The magnetization curve of a spin-(1, ½) Heisenberg strip with two sites, one triangle and one square per cell

Each cell n ∈ ℤ has spins aₙ and bₙ of lengths 1 and ½ (ħ = 1), and

H = H₀ − h Sᶻ_total, with H₀ = Σₙ [aₙ·bₙ + aₙ·aₙ₊₁ + 2 (aₙ·aₙ₊₂ + bₙ·bₙ₊₁)].

Bound M, the ground state's Sᶻ per cell, for h ≥ 0.

Bounds on energies, M and h are rounded outwards (lower ones down, upper ones up). Widths come from the printed bounds.

Let e(h) be the ground-state energy per cell. At h = 7, the translates of

K = 0.8 a₁·b₁ + 0.2 a₂·b₂ + 0.5 a₁·a₂ + 0.5 a₂·a₃ + 2 a₁·a₃ + 2 b₁·b₂ − 3.4 aᶻ₁ − 0.7 aᶻ₂ − 2.9 aᶻ₃ − 4.6 bᶻ₁ − 2.4 bᶻ₂

add up to H. The lowest sectors of K begin at −6.942 for total Sᶻ = 0 (26 states), −8.015 for 1 (22), −8.1234 for 2 (13) and −8.090 for 3 (5). So e(7) ≥ −8.124.

Below, L ≤ e comes in the same way from clusters of up to nine spins, with optimized weights. These are separate certificates, which are not printed, and L(7) = −7.681 improves on the bound from K. A matrix-product state with ⟨H₀⟩ ≤ ε and magnetization m (both rounded safely) gives e ≤ U = ε − hm, rounded up. Reversing all spins shows that M ≥ 0 for h > 0. A ground state at h is a trial state at h′, so (h′ − h)M ≤ U(h) − L(h′), and the best h′ on each side gives the last column. A cluster certificate proves M = 1.5 for h > 10.693.

h | ε | m | U | L | proved M
0 | −3.7487 | 0 | −3.7487 | −4.175 | within ±0.34
1 | −3.678 | 0.1137 | −3.7917 | −4.251 | 0 to 0.48
2 | −3.4658 | 0.2549 | −3.9756 | −4.449 | 0 to 0.63
3 | −3.1034 | 0.3998 | −4.3028 | −4.759 | 0.04 to 0.83
4 | −2.0217 | 0.7035 | −4.8357 | −5.219 | 0.19 to 0.95
5 | −1.4865 | 0.8229 | −5.601 | −5.955 | 0.42 to 1.04
6 | −0.8899 | 0.9314 | −6.4783 | −6.782 | 0.62 to 1.16
7 | −0.1887 | 1.0392 | −7.4631 | −7.681 | 0.75 to 1.23
8 | 0.6026 | 1.1448 | −8.5558 | −8.783 | 0.88 to 1.30
9 | 1.4969 | 1.25 | −9.7531 | −9.943 | 1.03 to 1.38
10 | 2.5893 | 1.3644 | −11.0547 | −11.139 | 1.13 to 1.45
11 | 4 | 1.5 | −12.5 | −12.5 | 1.5

The trial magnetization rises at every step of this grid until it saturates.

At h = 5, the rows 3 and 7 give (−4.759 + 5.601)/2 ≤ M ≤ (−5.601 + 7.681)/2. That interval depends on the cluster (a run of sites in the order a₁, b₁, a₂, …) as follows. The row a₁…a₃ beats the −8.124 of K on the same cluster, because K has simple weights in place of the optimal ones.

best of up to three clusters of each length, by the sum of both L | L(3) | L(7) | M(5) | width, as a part of saturation | time
a₁…a₃ | −5.735 | −8.108 | 0 to 1.26 | 84% | 0.1 s
a₁…b₃ | −5.425 | −8.093 | 0.08 to 1.25 | 78% | 0.3 s
a₁…a₄ | −5.393 | −8.074 | 0.10 to 1.24 | 76% | 0.5 s
a₁…b₄ | −5.316 | −8.072 | 0.14 to 1.24 | 73% | 0.8 s
first table (up to 9 spins) | −4.759 | −7.681 | 0.42 to 1.04 | 41% | 4 s

The rounded table can't prove an exactly flat plateau, but it limits how wide one can be. A state of magnetization M has ⟨H₀⟩ ≥ L + hM for every row of the first table. To be a ground state it must lie at or below every trial energy, which is possible only between the fields listed here for chosen values of M.

M | ⟨H₀⟩ ≥ | lowest h | highest h
0 | −4.175 | 0 | (−3.1034 + 4.175)/0.3998 ≤ 2.69
1/2 | −3.219 | (−3.219 + 3.678)/(0.5 − 0.1137) ≥ 1.18 | (−1.4865 + 3.219)/(0.8229 − 0.5) ≤ 5.37
1 | −0.681 | (−0.681 + 1.4865)/(1 − 0.8229) ≥ 4.54 | (1.4969 + 0.681)/(1.25 − 1) ≤ 8.72